Anisotropic chiral Rabi model with a Kerr term: lowest level of a sector

A doublet (σz = ±1, σ₊ = σ₋† = |↑⟩⟨↓|) couples to untruncated oscillators a and b. In units of a's quantum,
H = a†a + b†b + 0.1σz + 0.5a†²a² + 0.6(aσ₊ + a†σ₋) + 0.2(b†σ₊ + bσ₋).
Enclose the lowest energy E among the states that H connects to |0,1,↓⟩ (no quanta in a, one in b).

Bounds are rounded outwards (lower ones down, upper ones up). Gaps, misses and percentage errors come from the printed numbers.

aσ₊ annihilates |0,1,↓⟩, and b†σ₊ and a†σ₋ alternately generate |0,1,↓⟩, |0,2,↑⟩, |1,2,↓⟩, |1,3,↑⟩, |2,3,↓⟩, …. In this chain d(n) = ⟨n|H|n⟩ and β(n) = ⟨n−1|H|n⟩², counting sites from 0.
|j,j+1,↓⟩: d(2j) = j + (j+1) − 0.1 + 0.5j(j−1) = 0.5j² + 1.5j + 0.9, β(2j) = 0.36j.
|j,j+2,↑⟩: d(2j+1) = j + (j+2) + 0.1 + 0.5j(j−1) = 0.5j² + 1.5j + 2.1, β(2j+1) = 0.04(j+2).
Thus d = 0.9, 2.1, 2.9, 4.1, 5.9, 7.1, 9.9, 11.1, … and β = 0, 0.08, 0.36, 0.12, 0.72, 0.16, 1.08, 0.2, ….

For any weight q > 0, a link can lower the energy by at most qψ(n)² + (β/q)ψ(n−1)², by a completed square. So H ≥ diag R, with R(n) = d(n) − q(n) − β(n+1)/q(n+1) and q(0) = 0. The weights q(2j) = 2j and q(2j+1) = 0.5(j+2) give
R(2j) = 0.5j² + 1.5j + 0.9 − 2j − 0.08 = 0.5j² − 0.5j + 0.82,
R(2j+1) = 0.5j² + 1.5j + 2.1 − 0.5(j+2) − 0.18 = 0.5j² + j + 0.92.
So R = 0.82, 0.92, 0.82, 2.42, 1.82, … and E ≥ R(0) = 0.82.

Now keep sites 0 to 3 exact. For the tail, q(2j) = 2j and q(2j+1) = j+2 give
R(2j) = 0.5j² + 1.5j + 0.9 − 2j − 0.04 = 0.5j² − 0.5j + 0.86,
R(2j+1) = 0.5j² + 1.5j + 2.1 − (j+2) − 0.18 = 0.5j² + 0.5j − 0.08.
Beyond site 3, R(n) ≥ R(4) = 1.86 ≥ x = 0.8269, so there the pivots of H − x, eliminated inwards by p(n) = d(n) − x − β(n+1)/p(n+1), are at least q(n). From q(4) = 4, rounding down:
p(3): 3.2731 − 0.72/4 → 3.0931
p(2): 2.0731 − 0.12/3.0931 → 2.0343
p(1): 1.2731 − 0.36/2.0343 → 1.0961
p(0): 0.0731 − 0.08/1.0961 → 0.0001
All are positive, so E ≥ 0.8269. The state ψ = (100, −26, 8, −1) has Σψ² = 10741 and Σdψ² = 9000 + 1419.6 + 185.6 + 4.1 = 10609.3, and the links subtract 2(2600√0.08 + 208√0.36 + 8√0.12) ≥ 1725.9, so ⟨H⟩ ≤ (10609.3 − 1725.9)/10741 ≤ 0.8271.

The coupling lowers the level by S = d(0) − E ≈ 0.0730. Each row is a separate certificate, whose pivots keep more digits than the worked ones.
last site kept | lower (pivots) | upper (chain cut there) | gap/S | time
1 | 0.8268 | 0.8367 | 0.14 | 3 ms
2 | 0.82700 | 0.82722 | 0.0030 | 4 ms
3 | 0.827008 | 0.827020 | 1.6e-4 | 4 ms
4 | 0.827010924 | 0.827010999 | 1.0e-6 | 3 ms

The bound 0.82 misses by 9.6% of S, of which 90.1% is ⟨R⟩ − R(0) and 9.9% the dropped squares. Uncertified, ⟨a†a⟩ ≈ 0.00547, ⟨b†b⟩ ≈ 1.07 and ⟨σz⟩ ≈ −0.876.

Second-order perturbation theory about site 0 gives 0.9 − 0.08/1.2 ≈ 0.833333, which is too high by 8.7% of S. Fourth order adds (0.08/1.2²)(0.08/1.2 − 0.36/2) ≈ −0.006296, and the sum, 0.827037, is too high by 0.036% of S.

With the couplings scaled by λ, new round weights, and the miss and S taken from each row's upper bound:
λ | bound from the least R | E | its miss/S
0.25 | 0.895000 | [0.895808, 0.895809] | 19%
0.5 | 0.88000 | [0.88293, 0.88294] | 17%
1.5 | 0.6950 | [0.7189, 0.7190] | 13%
2 | 0.5000 | [0.5443, 0.5444] | 12%
3 | −0.225 | [0.008, 0.009] | 26%